The hyperfine ground state of a trapped electron with 84 nuclei

A spin 1/2, S₁, has H = Σ A S₁·I (model values, MHz) with 12 × ³⁹K (I = 3/2, A = 50), 24 × ³⁹K (I = 3/2, A = 40), 24 × ²³Na (I = 3/2, A = 20) and 24 × ³⁵Cl (I = 3/2, A = 8). Bound the lowest energy E₀.

Bounds are rounded outwards (lower ones down, upper ones up), term by term in the sums for δ and for the coupled state. Errors come from the printed bounds.

E₀ is at least the sum of the minima of H's parts, and for spins a ≤ b a dot product lies between −a(b+1) and ab. Nucleus by nucleus, E₀ ≥ −12×50×(1/2)×(3/2 + 1) − 24×40×(1/2)×(3/2 + 1) − 24×20×(1/2)×(3/2 + 1) − 24×8×(1/2)×(3/2 + 1) = −2790.

Call the groups' total spins S₂ to S₅. A star of bonds has no sign problem, so by Perron–Frobenius the ground state has each at its largest size, K = 12×3/2 = 18 for S₂, 24×3/2 = 36 for S₃, 24×3/2 = 36 for S₄ and 24×3/2 = 36 for S₅. Lieb–Mattis gives its total spin, S = |18 + 36 + 36 + 36 − 1/2| = 251/2. The collinear state gives E₀ ≤ −(1/2)×(50×18 + 40×36 + 20×36 + 8×36) = −1674, and group by group E₀ ≥ −50×(1/2)×(18 + 1) − 40×(1/2)×(36 + 1) − 20×(1/2)×(36 + 1) − 8×(1/2)×(36 + 1) = −1733.

Slice the couplings into nested layers, each with one coupling to a sum of spins S(…):
  10 S₁·S₂ ≥ −10×(1/2)×(18 + 1) = −95
  20 S₁·S(2,3) ≥ −20×(1/2)×(54 + 1) = −550
  12 S₁·S(2,3,4) ≥ −12×(1/2)×(90 + 1) = −546
  8 S₁·S(2,3,4,5) ≥ −8×(1/2)×(126 + 1) = −508
So E₀ ≥ −1699.

For spin 1/2 and A > 0 the ground state has every group up and the central spin down, mixed with single flip-flops. Its energy is −ΣAK/2 − δ, where the secular equation reads δ = Σ A²K/(2ΣAK + 2δ − A). Here 2ΣAK = 6696 and A²K = 50²×18 = 45000, 40²×36 = 57600, 20²×36 = 14400, 8²×36 = 2304. The right side falls with δ, so upper and lower bounds alternate, starting from half the largest A:
  δ ≤ 25 gives δ ≥ 45000/6696 + 57600/6706 + 14400/6726 + 2304/6738 ≥ 6.72 + 8.58 + 2.14 + 0.34 = 17.78
  δ ≥ 17.78 gives δ ≤ 45000/6681.56 + 57600/6691.56 + 14400/6711.56 + 2304/6723.56 ≤ 6.74 + 8.61 + 2.15 + 0.35 = 17.85
So E₀ ≥ −(6696/4 + 17.85) = −1691.85, and E₀ ≤ −1691.78.

From above, couple spins of sizes a and b to c (a ⊗ b → c), step by step. In a coupled state Sᵢ acts as gᵢS(X) (projection theorem), with g = 1 at first. Joining X to Y adds the energy G times the product S(X)·S(Y), where G = Σ A gᵢgⱼ over the bonds between them:
  Align S(2,3,4) to 90: g = 1/5 for spin 18 and 2/5 for spin 36.
  S₁ with S(2,3,4), 1/2 ⊗ 90 → 179/2: product (8099.75 − 0.75 − 8190)/2 = −45.5, G = 50×(1/5) + 40×(2/5) + 20×(2/5) = 34, energy −1547; g scales by (0.75 − 45.5)/8099.75 = −1/181 and 182/181.
  S(1,2,3,4) with S₅, 179/2 ⊗ 36 → 251/2: product (15875.75 − 8099.75 − 1332)/2 = 3222, G = 8×(−1/181) = −8/181, energy < −142.4.
So E₀ ≤ −1547 − 142.4 = −1689.4, with S = 251/2.

Diagonalizing 5 states certifies −1691.831 ≤ E₀ ≤ −1691.830 MHz. Measured from the upper end, and relative to the 17.83 that it gains below the collinear state, the errors are 6159% for nuclei, 231% for groups, 40% for layers, 0.11% for δ's lower bound on E₀ and 14% for the coupled state. At total Sᶻ = 251/2, ⟨Sᶻ⟩ ≈ −0.495 for S₁, 17.998 for S₂, 35.997 for S₃, 35.999 for S₄ and 36.000 for S₅, which add up to it apart from rounding.